Ising model on the strained honeycomb lattice: how to share the energy among clusters

The infinite strained honeycomb lattice has sites (0,0), (0,2), repeated with periods (1,3) and (−1,3), with metric R² = 4x² + y². Each site has a spin σ = ±1, and H = Σ J σᵢσⱼ, counting each pair once, with couplings labelled by symmetry class.

class | R² | example | pairs per site
1 | 4 | (0,0) to (0,2) | 1/2
2 | 5 | (1,−1) to (0,0) | 1
3 | 13 | (0,0) to (1,3) | 2
4′ | 16 | (0,−4) to (0,0) | 1/2

Bound the ground-state energy per site, E₀, for (J₁, J₂, J₃, J₄′) = (3, 1, 1, −1) and (5, 5, 2, 5).

With spatial averages C = ⟨σᵢσⱼ⟩, the energy per site is E = (1/2)J₁C₁ + J₂C₂ + 2J₃C₃ + (1/2)J₄′C₄′. If a cluster's energy ε averages to E over its symmetry images, then E₀ ≥ min ε. Equal shares divide each coefficient by the number of such terms in the cluster. Optimized shares, from a linear program, move weight between terms that are congruent under the lattice's symmetries. Consistent marginals also allow differences of congruent products that are not in H, which average to zero too. Every bound is checked exactly on all states. The clusters need not be nested, and a site's letter also stands for its value.

sites | cluster | terms in C₁, C₂, C₃, C₄′ | states up to symmetry
4 | a (1,−1), b (0,0), c (0,2), d (1,3) | 1, 2, 2, 1 | 10
6 | a (−1,−1), b (1,−1), c (0,0), d (0,2), e (−1,3), f (1,3) | 1, 4, 4, 2 | 24
8 | a (1,−3), b (1,−1), c (0,0), d (2,0), e (0,2), f (2,2), g (1,3), k (1,5) | 4, 4, 8, 1 | 88
10 | a (−1,−1), b (1,−1), c (−2,0), d (0,0), e (2,0), f (−2,2), g (0,2), k (2,2), l (−1,3), m (1,3) | 3, 8, 8, 2 | 288
12 | a (0,−4), b (2,−4), c (1,−3), d (1,−1), e (0,0), f (2,0), g (0,2), k (2,2), l (1,3), m (1,5), o (0,6), p (2,6) | 4, 8, 12, 5 | 1120

The 4-site cluster can be checked by hand. The table below lists its states up to symmetry and a flip of all spins, with their sums of the terms in C₁, C₂, C₃, C₄′, and their energies.
For (3, 1, 1, −1), equal shares for (C₁, C₂, C₃, C₄′) are (3/2, 1/2, 1, −1/2), which gives ε₁ ≥ −2.
For (5, 5, 2, 5), equal shares are (5/2, 5/2, 2, 5/2), which gives ε₂ ≥ −6.

abcd | sums of its terms | 2ε₁ | 2ε₂
++++ | 1, 2, 2, 1 | 8 | 28
+++− | 1, 0, 0, −1 | 4 | 0
++−+ | −1, 0, 0, 1 | −4 | 0
++−− | −1, 2, −2, −1 | −4 | −8
+−+− | −1, −2, 2, −1 | 0 | −12
+−−+ | 1, −2, −2, 1 | −4 | −8

For (3, 1, 1, −1), take σ = −1 only where x + y ≡ 0 mod 4 (4-site cell). Its moments (C₁, C₂, C₃, C₄′) are (−1, 0, 0, 1), so E₀ ≤ −2. The table gives a lowest state of each cluster under equal shares, and its lower bounds. Gaps, in brackets, are relative to the ordering energy (a uniformly random configuration’s energy minus this one’s), 2. Consistent marginals gain nothing over optimized shares on these clusters. An entry “same” repeats the bound to its left.

sites | lowest state | equal | optimized
4 | ++−+ | −2 | same
6 | +++−++ | −2 | same
8 | ++−−+++− | −9/4 (13%) | −2
10 | +++−+−−−++ | −5/2 (25%) | −2
12 | ++−+++−−−+−− | −37/15 (23%) | −2

So E₀ = −2. On 8 sites equal shares pick ++−−+++−, which, averaged over the cluster's symmetries, gives ⟨be⟩ = 0 but ⟨ac⟩ = −1, although these are congruent.

For (5, 5, 2, 5), take σ = −1 only where y ≡ 0 mod 3 (2-site cell). Its moments are (−1, −1, 1, −1), so E₀ ≤ −6. Gaps, in brackets, are relative to the ordering energy, 6. Consistent marginals gain nothing over optimized shares on these clusters.

sites | lowest state | equal | optimized
4 | +−+− | −6 | same
6 | ++−+−− | −6 | same
8 | ++−−++−− | −15/2 (25%) | −6
10 | ++−−−+++−− | −6 | same
12 | ++−+−−++−+−− | −6 | same

So E₀ = −6.

The linear programs for the two largest clusters took 0.07 s on 10 sites and 0.2 s on 12 sites.